Enclosing the natural occupation numbers of xenon difluoride

Xenon difluoride, XeF₂, is linear, in the order F–Xe–F along z. It has F–Xe = 1.99 Å. Ĥ is the Coulomb Hamiltonian of 10 electrons (34 more are frozen) in 10 orbitals: 2πg⁴ 6σg² 3πu⁴ of Hartree–Fock (RHF) in def2-TZVP (whose core potential replaces a further 28 electrons, not counted in the labels), and the span of their 5 most occupied MP2 natural virtuals. Its rounded integrals define a finite-basis problem, not the continuum one. Energies are in mEh, with totals counted from E(RHF) = −527.071 Eh. The Fock levels are 2πg −633, 6σg −545, 3πu −510, 5σu 180, 3πg 746 and 4πu 1251. Percentages are uncertified weights of vectors in excitations i → a of the RHF determinant (only the largest are listed).

ψ is the lowest of 2584 ¹Ag states (in D₂h), and n₁ ≥ … ≥ n₁₀ are the eigenvalues of its spin-summed one-electron density matrix. Given sharp floors L under its energy and β under the next level, bound them from the energies E and occupations of trial states φ: configuration interaction truncated by excitation rank. Bounds are rounded outwards. Widths are taken from the printed bounds; other table entries, intermediate steps and diagnostics use unrounded values.

As an exception, sums of occupations come from their rounded bounds. The margin (±) from Weyl's inequality is rounded up.

The second ¹Ag level (91% 3πu² → 5σu²), rounded down, is β = 688. A verified Cholesky factorization of Ĥ − β plus a rank-one term proves that only ψ lies below it (this step needs the whole matrix, and is not timed below). A converged Temple bound gives L ≈ −77.9614. By Eckart, the angle between φ and ψ has sin²θ ≤ (E − L)/(β − L). Half of any orbital's occupation is a probability, sin²α, and no measurement separates two states by more than their angle, so α moves by at most θ. By min–max this holds for each n_k.

CISD lies 2.7533 above L, so θ ≤ arcsin √(2.7533/765.961) ≈ 0.06000. Its n₆ = 0.0342 has α = 0.1311, so ψ's lies between 2 sin²(0.1311 − θ) and 2 sin²(0.1311 + θ), in [0.010, 0.073]. Its n₅ = 1.9670 has α = 1.4419, so ψ's lies between 2 sin²(1.4419 − θ) and 2 sin²(1.4419 + θ), in [1.929, 1.991]. Weyl's inequality with the trace distance gives only n₆ = 0.0342 ± 0.120, which does not even prove it positive. The last column divides by the uncertified true n₆ = 0.0382.
φ | dimension | ms to find φ | E − L | θ ≤ | true θ (uncertified) | n₅ of φ | of ψ | n₆ of φ | of ψ | width/n₆
RHF | 1 | <0.1 | 78.0 | 0.325 | 0.19 | 2 | [1.796, 2] | 0 | [0, 0.204] | 5.3
CISD | 62 | 0.4 | 2.75 | 0.0600 | 0.027 | 1.9670 | [1.929, 1.991] | 0.0342 | [0.010, 0.073] | 1.6
CISDT | 282 | 4 | 2.53 | 0.0576 | 0.026 | 1.9667 | [1.930, 1.990] | 0.0346 | [0.011, 0.071] | 1.6
CISDTQ | 900 | 71 | 0.0376 | 0.00702 | 0.0025 | 1.9632 | [1.9593, 1.9669] | 0.0382 | [0.0344, 0.0422] | 0.20
CISDTQ5 | 1684 | 430 | 0.0290 | 0.00616 | 0.0021 | 1.9632 | [1.9597, 1.9665] | 0.0382 | [0.0348, 0.0417] | 0.18
CISDTQ56 | 2302 | 1100 | 0.000187 | 0.000494 | 0.00015 | 1.9631 | [1.96284, 1.96339] | 0.0382 | [0.03797, 0.03852] | 0.014

With CISDTQ56's θ ≤ 0.000494:
occupation | φ's natural orbital | in φ | α | in ψ
n₁, n₂ | 100% 3πu | 1.99170 | 1.50635 | [1.99157, 1.99184]
n₃, n₄ | 100% 2πg | 1.98981 | 1.49935 | [1.98966, 1.98995]
n₅ | 100% 6σg | 1.96312 | 1.43457 | [1.96284, 1.96339]
n₆ | 100% 5σu | 0.03824 | 0.13873 | [0.03797, 0.03852]
n₇, n₈ | 100% 3πg | 0.01063 | 0.07297 | [0.01048, 0.01078]
n₉, n₁₀ | 100% 4πu | 0.00718 | 0.05994 | [0.00705, 0.00730]

The weak occupations, from n₆ on, add up to [0.0730, 0.0747], while 10 less the others gives [0.0730, 0.0747]. Between 0.02 and 1.98, a common rule for choosing active orbitals, lie n₅ to n₆, and provably no others. Lowering L by 0.1 would widen n₆ to [0.032, 0.045], by 1 to [0.020, 0.061] and by 10 to [0.001, 0.125].